The best shape of cluster for the Hubbard model on the trellis lattice at n = 1

Spin-½ electrons move on an infinite two-dimensional lattice with sites A and B in each cell. Each cell's bonds, with the far end's cell offset in brackets, are of three types:
  α (legs): A–A(1,0), B–B(1,0), with t = 1
  β (rungs): A–B, with t = 1.5
  γ (between ladders): B–A(0,1), B–A(1,1), with t = 1
Each site has five bonds.

  H = −Σ_bonds t T_ij + Σ_sites U d_i,

with T_ij = Σ_σ (c†_iσ c_jσ + h.c.), n_i = n_i↑ + n_i↓ and d_i = n_i↑ n_i↓. Here U = 1. There is n = 1 electron per site, and e is the ground-state energy per site.

Which of these clusters of six sites gives the highest lower bound on e? Sites are named by position, so B10 is site B of cell (1,0).
  (a) A00 B00 A11 A21 A31 A41
  (b) A01 B01 B10 A11 A12 A22
  (c) A00 B00 A01 A10 A11 A20
  (d) A01 B10 A11 A21 B21 A22
  (e) A01 B10 A11 B11 B20 A21
  (f) A00 B00 A01 B01 A11 B11
  (g) B00 A01 B10 A11 B11 A21
  (h) A00 B00 A01 A10 B10 A11
  (i) B00 A01 B01 A11 B11 A12

Bounds are rounded outwards (lower ones down, upper ones up). Gaps come from the printed numbers.

Averaging a ground state over the lattice's symmetries keeps its energy and gives equivalent terms equal means. All sites are equivalent. So if a cluster operator h has the same total coefficient, for each type of term, as one cell of H − μ Σ n_i, then 2e − 2μ = ⟨h⟩, which is at least the lowest level λ of h over all sectors of particle number and Sᶻ. Each bound has its own best μ, and a cluster's means refer to a mixture of the lowest states of h with the right density. A cell has two α bonds, one β bond and two γ bonds, so with the sites numbered as listed, equal weights are:
cluster | bonds | shape | weight of a bond (α, β, γ) | of a site
(a) | α 34 45 56, β 12, γ 23 | path | 2/3, 1, 2 | 1/3
(b) | α 14 56, β 12, γ 25 34 | path | 1, 1, 1 | 1/3
(c) | α 14 35 46, β 12, γ 23 25 | triangle, three dangling sites | 2/3, 1, 1 | 1/3
(d) | α 13 34, β 45, γ 23 24 56 | triangle, three dangling sites | 1, 1, 2/3 | 1/3
(e) | α 13 25 36, β 34, γ 23 26 56 | two triangles, two dangling sites | 2/3, 1, 2/3 | 1/3
(f) | α 35 46, β 12 34 56, γ 23 25 | triangle, 4-ring, one dangling site | 1, 1/3, 1 | 1/3
(g) | α 13 24 46, β 45, γ 12 14 34 36 | three triangles, one dangling site | 2/3, 1, 1/2 | 1/3
(h) | α 14 25 36, β 12 45, γ 23 26 56 | two triangles, 4-ring | 2/3, 1/2, 2/3 | 1/3
(i) | α 24 35, β 23 45, γ 12 14 36 56 | two triangles, 4-ring | 1, 1/2, 1/2 | 1/3

Upper bounds come from trial states. Uncorrelated sites, filled at random so as to minimize just the on-site terms, have energy 0. A Hartree–Fock state with no appreciable local spins and about equal densities on all sites gives e ≤ −1.7898. Separate strips holding 17/20 of the bonds, in matrix-product states of bond dimension 50, give e ≤ −1.5499. A gap is the distance from a lower bound to −1.7898, relative to the energy 1.7898 gained over the uncorrelated sites.

Each bound is at its best μ. N lists the particle numbers in one optimal mixture, with uncertified probabilities.
cluster | equal weights | optimized weights | gap | N | seconds
(a) | −3.5622 | −3.4543 | 93% | 5 (0.085), 6 (0.830), 7 (0.085) | 0.7
(b) | −3.6616 | −3.4323 | 92% | 6 | 0.4
(c) | −3.1599 | −2.8889 | 61% | 6 | 0.5
(d) | −3.1112 | −2.7436 | 53% | 5 (0.09), 6 (0.82), 7 (0.09) | 1
(e) | −2.8452 | −2.4546 | 37% | 4 (0.10), 5 (0.11), 6 (0.48), 7 (0.30), 8 (0.01) | 2
(f) | −2.9049 | −2.4628 | 38% | 5 (0.145), 6 (0.709), 7 (0.146) | 0.5
(g) | −2.7530 | −2.2625 | 26% | 4 (0.02), 5 (0.14), 6 (0.68), 7 (0.13), 8 (0.02), others (0.01) | 0.7
(h) | −2.5788 | −2.3242 | 30% | 6 | 0.8
(i) | −2.3783 | −2.3688 | 32% | 5 (0.027), 6 (0.947), 7 (0.026) | 0.3

Cluster (g) is best after optimization, while with equal weights (i) is best. Here a cluster with more bonds always gives the better optimized bound. Reweighting helps (g) most, by 0.4905.

The weights of (a), at μ = 0.5, round to
  h = −1.29 T_34 − 0.71 T_45 − 1.5 T_12 − 2 T_23 + 0.07 d_1 + 0.94 d_2 + 0.57 d_3 + 0.49 d_4 − 0.07 d_5 − 0.04 n_1 − 0.47 n_2 − 0.28 n_3 − 0.24 n_4 + 0.03 n_5.
With 0, 1, 2, … electrons the lowest levels are about 0.00, −3.07, −5.89, −6.95, −7.905, −7.909, −7.912, −7.912, −7.912, −6.95, −5.90, −3.07, 0.00. The proved minimum gives e ≥ [−7.9119 + 0.5 × 2]/2 ≥ −3.4560. A separate certificate, not shown, has less rounded coefficients, and its own minimum over all particle numbers gives −3.4543.

The weights of (h), at μ = 1.12, round to
  h = −0.41 T_14 − 1.07 T_25 − 0.52 T_36 − 0.96 T_12 − 0.54 T_45 − 0.68 T_23 − 0.95 T_26 − 0.37 T_56 + 0.12 d_1 + d_2 + 0.01 d_3 + 0.19 d_4 + 0.35 d_5 + 0.33 d_6 + 0.21 n_1 − 1.04 n_2 − 0.33 n_3 − 0.28 n_4 − 0.25 n_5 − 0.55 n_6.
The levels are about 0.00, −2.80, −5.36, −6.12, −6.83, −6.885, −6.892, −6.888, −6.84, −6.43, −5.94, −4.30, −2.48. The proved minimum gives e ≥ [−6.8920 + 1.12 × 2]/2 = −2.3260. A separate certificate with less rounded coefficients gives −2.3242.

For (g), at μ = 0.5, h is the sum over rows of the coefficient times the average of the operators.
operators | equal share | mean at equal shares (uncertified) | optimized coefficient, rounded
T_ij on α bonds, total −2:
  T_13 | 1/3 | 1.05 | 0
  T_24, T_46 | 2/3 | 0.57 | −2
T_ij on γ bonds, total −2:
  T_12, T_36 | 1/2 | 1.52 | 0
  T_14, T_34 | 1/2 | 0.34 | −2
d_i, total 2:
  d_1, d_3 | 1/3 | 0.21 | 0
  d_2, d_6 | 1/3 | 0.21 | 0
  d_4 | 1/6 | 0.23 | 2
  d_5 | 1/6 | 0.30 | 0
n_i, total −1:
  n_1, n_3 | 1/3 | 0.97 | 0
  n_2, n_6 | 1/3 | 0.99 | 0
  n_4 | 1/6 | 0.97 | −1
  n_5 | 1/6 | 1.11 | 0
The terms that leave no choice add −1.5 T_45.
The levels are about 0.00, −3.05, −5.525, −5.525, −5.525, −5.525, −5.525, −5.525, −5.525, −5.525, −5.525, −3.05, 0.00. The proved minimum gives e ≥ [−5.5250 + 0.5 × 2]/2 = −2.2625. Equal weights let ⟨T_12⟩ exceed ⟨T_14⟩ by 1.18, and the optimum brings both to about 0.80.

The gap 0.4727 of (g) splits among the terms of H by the difference of their uncertified means:
term | coefficient per site | mean in the bound | in the best trial state | part of the gap
T_ij on α bonds | −1 | 0.796 | 0.522 | 0.274
T_ij on β bonds | −0.75 | 1.194 | 1.121 | 0.055
T_ij on γ bonds | −1 | 0.796 | 0.677 | 0.119
d_i | 1 | 0.225 | 0.250 | 0.025

Two shapes can share H, each adding its own λ. Pairing (g) with (i) gives −2.2624, and pairing it with (a), (b), (c), (d), (e), (f) or (h) gains nothing at this precision.

Result: −2.2624 ≤ e ≤ −1.7898, a gap of 26%. The lower bound comes from pairing (g) with (i), by a separate certificate that is not shown.

With U tripled, the optimized bounds become (a) −3.0081, (b) −2.9816, (c) −2.4534, (d) −2.3169, (e) −2.0398, (f) −2.0452, (g) −1.8585, (h) −1.8998 and (i) −1.9653, so the lead is unchanged.